Density-matrix bounds for nitrosyl fluoride (FNO) as the N–F bond stretches, (4e, 4o)

The model geometry is Cs, with these bond lengths in Å: N–F 1.45; N–O 1.14. Angle: O–N–F 111°. From there N–F is set to r = 1.2, 1.45, 1.7, 2.1, 2.5, 2.9 and 3.6 Å, the pieces moving rigidly. At each point H is the Coulomb Hamiltonian of 4 electrons in the 4 natural orbitals of a ¹A′ CASSCF/cc-pVDZ solution, with 10 inner orbitals (9 a′, 1 a″) kept full. This finite model is defined by its integrals in double precision, and its lower bounds say nothing about the continuum.

Orbitals at 1.45 Å (Cs labels; main atomic weights):
1 (a′): σ(N–F); F 2p 64%, N 2p 32%
2 (a″): π(N–O); O 2p 58%, N 2p 41%
3 (a″): π*(N–O); N 2p 56%, O 2p 41%
4 (a′): σ*(N–F); N 2p 50%, F 2p 29%

E(r) is H's lowest singlet eigenvalue, in millihartree (mEh) from −228.631 hartree. The correlation energy will mean its depth below the restricted Hartree–Fock solution of H that is reached from Φ, the closed-shell determinant of these orbitals with most weight in that state. How do the lower bounds hold up along this path, and do MP2 or coupled cluster fall below them?

Energy bounds are rounded outwards (lower ones down, upper ones up), and MP2, CCSD and CCSD(T) energies towards E. The bounds' gaps, and the percentages that follow, come from the printed numbers, and are rounded up where marked ≤.

⟨H⟩ is linear in the one- and two-electron density matrices (the moments), so its minimum under conditions that every state obeys is a lower bound, here certified in interval arithmetic. The minimizing moments are called the optimum. With annihilators a, occupations n = a†a and their total N, ⟨B†B⟩ ≥ 0 for any linear combination B of monomials aa (D), a†a† (Q) or a†a (G). For aaa (T1) or a†aa (T2), the three-electron terms cancel in ⟨B†B + BB†⟩ ≥ 0. The moments are spin-invariant, and obey the sum rules ⟨X(N − 4)⟩ = ⟨XS_z⟩ = 0 for X = 1 or a†a.

Full CI gives the trial state Ψ (¹A′), which is numerically exact, so the gaps below are the lower bounds' own slack.
r | natural occupations | weight of Φ | correlation energy | E ≤
1.2 Å | 1.98 1.92 0.08 0.02 | 0.95 | 65.5 | −47.533
1.45 Å | 1.94 1.91 0.09 0.06 | 0.93 | 83.8 | −84.783
1.7 Å | 1.91 1.86 0.14 0.09 | 0.89 | 105 | −76.733
2.1 Å | 1.91 1.61 0.39 0.09 | 0.77 | 154 | −53.228
2.5 Å | 1.91 1.34 0.66 0.09 | 0.64 | 211 | −40.852
2.9 Å | 1.92 1.17 0.83 0.08 | 0.56 | 255 | −36.770
3.6 Å | 1.92 1.04 0.96 0.08 | 0.50 | 302 | −35.029

Lower bounds, with each gap as a share of the correlation energy:
r | DQ | DQG | DQG+T1 | DQG+T1+T2
1.2 Å | −74.3 (41%) | −48.570 (1.6%) | −47.579 (0.070%) | −47.538 (0.0076%)
1.45 Å | −131.1 (55%) | −86.024 (1.5%) | −84.915 (0.16%) | −84.800 (0.020%)
1.7 Å | −119.2 (40%) | −77.722 (0.94%) | −76.950 (0.21%) | −76.745 (0.011%)
2.1 Å | −87.6 (22%) | −54.170 (0.61%) | −53.572 (0.22%) | −53.240 (0.0078%)
2.5 Å | −77.7 (17%) | −41.647 (0.38%) | −41.150 (0.14%) | −40.860 (0.0038%)
2.9 Å | −77.3 (16%) | −37.349 (0.23%) | −36.961 (0.075%) | −36.773 (0.0012%)
3.6 Å | −80.3 (15%) | −35.411 (0.13%) | −35.066 (0.012%) | −35.030 (≤ 0.00034%)
mean seconds | 0.01 | 0.02 | 0.02 | 0.04

Next is the DQG optimum, uncertified. An eigenvalue is the least value of a condition's mean square over B with coefficients of norm 1 (– if above −10⁻⁵).
r | DQG gap | largest difference from Ψ's occupations | T1 eigenvalue | T2 eigenvalue | gap closed by T1
1.2 Å | 1.037 | 0.0006 | −0.0024 | −0.0042 | 96%
1.45 Å | 1.241 | 0.0012 | −0.0049 | −0.0086 | 89%
1.7 Å | 0.989 | 0.0013 | −0.0047 | −0.0082 | 78%
2.1 Å | 0.942 | 0.0020 | −0.0046 | −0.0081 | 63%
2.5 Å | 0.795 | 0.0023 | −0.0038 | −0.0071 | 63%
2.9 Å | 0.579 | 0.0044 | −0.0034 | −0.0093 | 67%
3.6 Å | 0.382 | 0.0033 | −0.0094 | −0.014 | 90%

At 1.45 Å, where the DQG gap is largest in mEh, Ψ has the leading weights |2200⟩ 0.928, |2020⟩ 0.044, |0202⟩ 0.026 (digits are occupations of that point's natural orbitals, in order). The DQG optimum violates T2, for example on orbitals 1 [σ(N–F)], 2 [π(N–O)], 3 [π*(N–O)] and 4 [σ*(N–F)]. Take B₁ = a†₂↓a₃↑a₁↑ and B₂ = a†₁↓a₄↑a₁↑ (braces are anticommutators).
rounded mean of | Ψ | DQG
{B₁†, B₁} = n₁↑(1−n₂↓)n₃↑ + (1−n₁↑)n₂↓(1−n₃↑) = n₂↓ − n₁↑n₂↓ + n₁↑n₃↑ − n₂↓n₃↑ | 0.0698 | 0.0665
{B₂†, B₂} = n₁↑(1−n₁↓)n₄↑ + (1−n₁↑)n₁↓(1−n₄↑) | 0.0003 | 0.0000
{B₁†, B₂} = −[n₁↑ + (1−n₁↑)]a†₁↓a†₃↑a₄↑a₂↓ = −a†₁↓a†₃↑a₄↑a₂↓ | −0.0042 | −0.0108
In the last column B₂ has a mean square of about zero, which by Cauchy–Schwarz leaves no room for such a cross term. For B = B₁ + 4B₂, ⟨B†B + BB†⟩ = 0.0665 + 16×0.0000 − 8×0.0108 = −0.0199, against 0.0410 in Ψ. Alone, this 2×2 block gives E ≥ −85.456, closing 46% of the gap.

That optimum also violates T1, for example on orbitals 1 [σ(N–F)], 2 [π(N–O)] and 4 [σ*(N–F)]. Take B₁ = a₄↑a₂↓a₂↑ and B₂ = a₄↑a₁↓a₁↑.
rounded mean of | Ψ | DQG
{B₁†, B₁} = n₂↑n₂↓n₄↑ + (1−n₂↑)(1−n₂↓)(1−n₄↑) = 1 − n₂↑ − n₂↓ − n₄↑ + n₂↑n₂↓ + n₂↑n₄↑ + n₂↓n₄↑ | 0.0698 | 0.0665
{B₂†, B₂} = n₁↑n₁↓n₄↑ + (1−n₁↑)(1−n₁↓)(1−n₄↑) | 0.0000 | 0.0000
{B₁†, B₂} = [n₄↑ + (1−n₄↑)]a†₂↑a†₂↓a₁↓a₁↑ = a†₂↑a†₂↓a₁↓a₁↑ | 0.0013 | 0.0108
For B = B₁ − 4B₂, the last column gives ⟨B†B + BB†⟩ = 0.0665 + 16×0.0000 − 8×0.0108 = −0.0199, against 0.0594 in Ψ. Alone, this 2×2 block gives E ≥ −85.620, closing 33% of the gap.

At 3.6 Å, Ψ has the leading weights |2200⟩ 0.498, |2020⟩ 0.460, |0202⟩ 0.022. The DQG optimum violates T1, for example on orbitals 1 [π(N–O)], 2 [σ(N–F)], 3 [σ*(N–F)] and 4 [π*(N–O)]. Take B₁ = a₄↑a₂↑a₁↓ and B₂ = a₄↑a₃↓a₁↑.
rounded mean of | Ψ | DQG
{B₁†, B₁} = n₁↓n₂↑n₄↑ + (1−n₁↓)(1−n₂↑)(1−n₄↑) = 1 − n₁↓ − n₂↑ − n₄↑ + n₁↓n₂↑ + n₁↓n₄↑ + n₂↑n₄↑ | 0.000 | 0.000
{B₂†, B₂} = n₁↑n₃↓n₄↑ + (1−n₁↑)(1−n₃↓)(1−n₄↑) | 0.001 | 0.000
{B₁†, B₂} = [n₄↑ + (1−n₄↑)]a†₁↓a†₂↑a₃↓a₁↑ = a†₁↓a†₂↑a₃↓a₁↑ | 0.000 | −0.005
In the last column B₁ has a mean square of about zero, which by Cauchy–Schwarz leaves no room for such a cross term. For B = B₁ + B₂, ⟨B†B + BB†⟩ = 0.000 + 0.000 − 2×0.005 = −0.010, against 0.001 in Ψ. Alone, this 2×2 block gives E ≥ −35.358, closing 14% of the gap.

MP2, CCSD (iterated from the CISD amplitudes) and CCSD(T) are floating-point values for the same H, on the restricted Hartree–Fock solution that Φ relaxes to. A value below a lower bound is marked with the first rung that shows it. Unmarked values lie above E.
r | HOMO–LUMO gap (hartree) | MP2 | CCSD | CCSD(T)
1.2 Å | 0.84 | −22.5 | −47.529 | −47.546 < DQG+T1+T2
1.45 Å | 0.84 | −51.3 | −84.803 < DQG+T1+T2 | −84.838 < DQG+T1+T2
1.7 Å | 0.64 | −32.3 | −76.868 < DQG+T1+T2 | −76.901 < DQG+T1+T2
2.1 Å | 0.44 | 15.5 | −53.59 < DQG+T1 | −53.61 < DQG+T1
2.5 Å | 0.30 | 48.0 | −41.28 < DQG+T1 | −41.30 < DQG+T1
2.9 Å | 0.23 | 51.4 | −37.13 < DQG+T1 | −37.25 < DQG+T1
3.6 Å | 0.16 | 8.5 | −35.27 < DQG+T1 | −35.64 < DQG
CCSD(T) is below this H's exact energy at 1.2 Å, 1.45 Å, 1.7 Å, 2.1 Å, 2.5 Å, 2.9 Å and 3.6 Å, at 3.6 Å by at least −35.030 − (−35.64) = 0.61 mEh (0.20% of the correlation energy). CCSD is below this H's exact energy at 1.45 Å, 1.7 Å, 2.1 Å, 2.5 Å, 2.9 Å and 3.6 Å, at 2.5 Å by at least −40.860 − (−41.28) = 0.42 mEh (0.20% of the correlation energy).

One point's lower bound and another's upper bound enclose E(3.6 Å) − E(1.45 Å), which the trial energies put at 49.754.
conditions | at least | at most | width over that
DQG | −35.411 − (−84.783) = 49.372 | −35.029 − (−86.024) = 50.995 | 3.3%
DQG+T1 | −35.066 − (−84.783) = 49.717 | −35.029 − (−84.915) = 49.886 | 0.34%
DQG+T1+T2 | −35.030 − (−84.783) = 49.753 | −35.029 − (−84.800) = 49.771 | 0.036%
DQG proves that 1.45 Å is the lowest of these points in this orbital space, whereas DQ cannot rule out 1.7 Å or 2.1 Å.